Sturmian bounds for LiH₅⁷⁺ as a piece of the face-centred cubic lattice

Nuclei 1–6, of charges 1, 3, 1, 1, 1, 1, are fixed at (0,0,1), (0,1,0), (0,2,1), (1,1,1), (2,0,1) and (2,2,1), in units of 0.6/√2. An electron in ℝ³, at distances r₁, …, r₆ from them, has H = −½Δ − 1/r₁ − 3/r₂ − 1/r₃ − 1/r₄ − 1/r₅ − 1/r₆ in atomic units. We enclose its ground energy E.

Bounds are rounded outwards (lower ones down, upper ones up), and the ratios Mv/v up for E's lower bound and down for its upper one. Gaps and percentages of −E come from the printed bounds.

The point group Cs makes the sites within {1,3} and {5,6} equivalent. The table gives the distances Rᵢⱼ, the potential of the other charges Zⱼ, and ⟨H⟩ (rounded up) in each nucleus's own 1s orbital. Distances, overlaps and matrices are shown rounded, but used unrounded.
site | to 1 | to 2 | to 3 | to 4 | to 5 | to 6 | Σ Zⱼ/Rᵢⱼ | 1s energy
1 | 0 | 0.6 | 0.849 | 0.6 | 0.849 | 1.2 | 9.86 | −6.17
2 | 0.6 | 0 | 0.6 | 0.6 | 1.04 | 1.04 | 6.92 | −11.0
4 | 0.6 | 0.6 | 0.6 | 0 | 0.6 | 0.6 | 11.7 | −6.54
5 | 0.849 | 1.04 | 1.2 | 0.6 | 0 | 0.849 | 7.74 | −5.73
Site 2 gives E ≤ −11.0, and merging all 8 units of charge gives E ≥ −32.

In the inner product of −½Δ + k²/2, k/rᵢ = Σₙ Pᵢₙ/n, where Pᵢₙ projects on the n² Sturmians of shell n about site i (hydrogen orbitals, all with exponent k). So H ≥ −k²/2 exactly when K = Σ ZᵢPᵢₙ/n is at most k (Birman–Schwinger). Past shell N, replacing 1/n by 1/(N+1) raises K and gives a lower bound on E, while replacing it by 0 gives an upper bound. As Σₙ Pᵢₙ = 1, either leaves a finite matrix.

For N = 1, K ≤ 4 + ½Σ ZᵢPᵢ₁, and that sum's nonzero eigenvalues are those of Mᵢⱼ = S(Rᵢⱼ)Zⱼ, with the overlap S(R) = (1+kR)e^(−kR). For a positive v, the top one lies between the least and greatest (Mv)ᵢ/vᵢ (Collatz–Wielandt). At k = 5.6, S(0.6) = 0.151, S(0.849) = 0.050, S(1.04) = 0.020 and S(1.2) = 0.0093. Here are M, with its columns summed over equivalent sites, and a v:
M | 1,3 | 2 | 4 | 5,6 | v | Mv/v
1 | 1.050 | 0.454 | 0.151 | 0.059 | 1 | 2.624
2 | 0.303 | 3 | 0.151 | 0.040 | 3 | 3.165
4 | 0.303 | 0.454 | 1 | 0.303 | 1 | 2.969
5 | 0.059 | 0.061 | 0.151 | 1.050 | 1 | 1.443
So K ≤ 4 + 3.165/2 ≤ 5.6, and E ≥ −15.68.
For the upper bound, K ≥ Σ ZᵢPᵢ₁. At k = 3.6, S(0.6) = 0.364, S(0.849) = 0.191, S(1.04) = 0.112 and S(1.2) = 0.071. Here are M, with its columns summed over equivalent sites, and a v:
M | 1,3 | 2 | 4 | 5,6 | v | Mv/v
1 | 1.191 | 1.093 | 0.364 | 0.262 | 2 | 3.873
2 | 0.729 | 3 | 0.364 | 0.225 | 4 | 3.602
4 | 0.729 | 1.093 | 1 | 0.729 | 2 | 4.279
5 | 0.262 | 0.337 | 0.364 | 1.191 | 1 | 3.793
So K reaches 3.602 ≥ 3.6, and E ≤ −6.48.

More shells, with k tuned, give these bounds in interval arithmetic. Only functions invariant under Cs are needed, as the ground state is positive.
N | functions | tail 8/(N+1) | lower | upper | gap/(−E) | time
1 | 4 | 4 | −15.5 | −6.7 | 75% | 30 ms
2 | 18 | 8/3 | −12.6 | −9.6 | 26% | 20 ms
3 | 48 | 2 | −11.95 | −11.01 | 8.1% | 30 ms
4 | 100 | 8/5 | −11.81 | −11.42 | 3.3% | 40 ms
6 | 294 | 8/7 | −11.73 | −11.59 | 1.2% | 0.1 s
8 | 648 | 8/9 | −11.698 | −11.639 | 0.51% | 0.4 s
11 | 1584 | 2/3 | −11.686 | −11.659 | 0.23% | 2.5 s
From N = 6 to 11 the gap falls like N^−2.7. The upper bound passes site 2's −11.0 by N = 3. An uncertified Ritz calculation in 267 Gaussians gives −11.675.

A cut only misprices the weight beyond it. Here, uncertified, are the N = 11 trial state's weights ⟨Pᵢₙ⟩ in percent, the Gaussians' ⟨1/rᵢ⟩ = −∂E/∂Zᵢ, and the same derivative of the N = 2 lower bound.
site | n=1 | 2 | 3 | 4 | 5 | n>5 | ⟨1/rᵢ⟩ | at N=2
1 | 17.8 | 44.8 | 27.8 | 3.8 | 2.1 | 3.7 | 1.77 | 1.92
2 | 73.0 | 22.9 | 3.6 | 0.2 | 0.1 | 0.2 | 2.98 | 3.80
4 | 28.6 | 44.4 | 18.2 | 3.4 | 1.8 | 3.6 | 2.02 | 2.06
5 | 3.1 | 16.9 | 35.0 | 25.5 | 7.6 | 11.9 | 1.12 | 1.45
So ⟨−½Δ⟩ ≈ −11.68 + 2×1.77 + 3×2.98 + 2.02 + 2×1.12 ≈ 5.1. Cutting only some sites from 8 shells to 2 drops the lower bound from −11.70 to −12.17 for {5,6} (4.0% of −E), −11.82 for {1,3} (1.0%), −11.76 for {4} (0.51%) and −11.71 for {2} (0.086%).

Changing the charge of {5,6}, at N = 8:
charge | E
0.25 | [−10.061, −10.021]
0.5 | [−10.596, −10.549]
0.75 | [−11.142, −11.088]
1 | [−11.698, −11.639]
1.25 | [−12.269, −12.206]
1.5 | [−12.856, −12.791]
E is concave in it, with slope −2⟨1/r₅⟩. So the chords from 1 to 0.25 and 1.5 prove 1.0 ≤ ⟨1/r₅⟩ ≤ 1.22.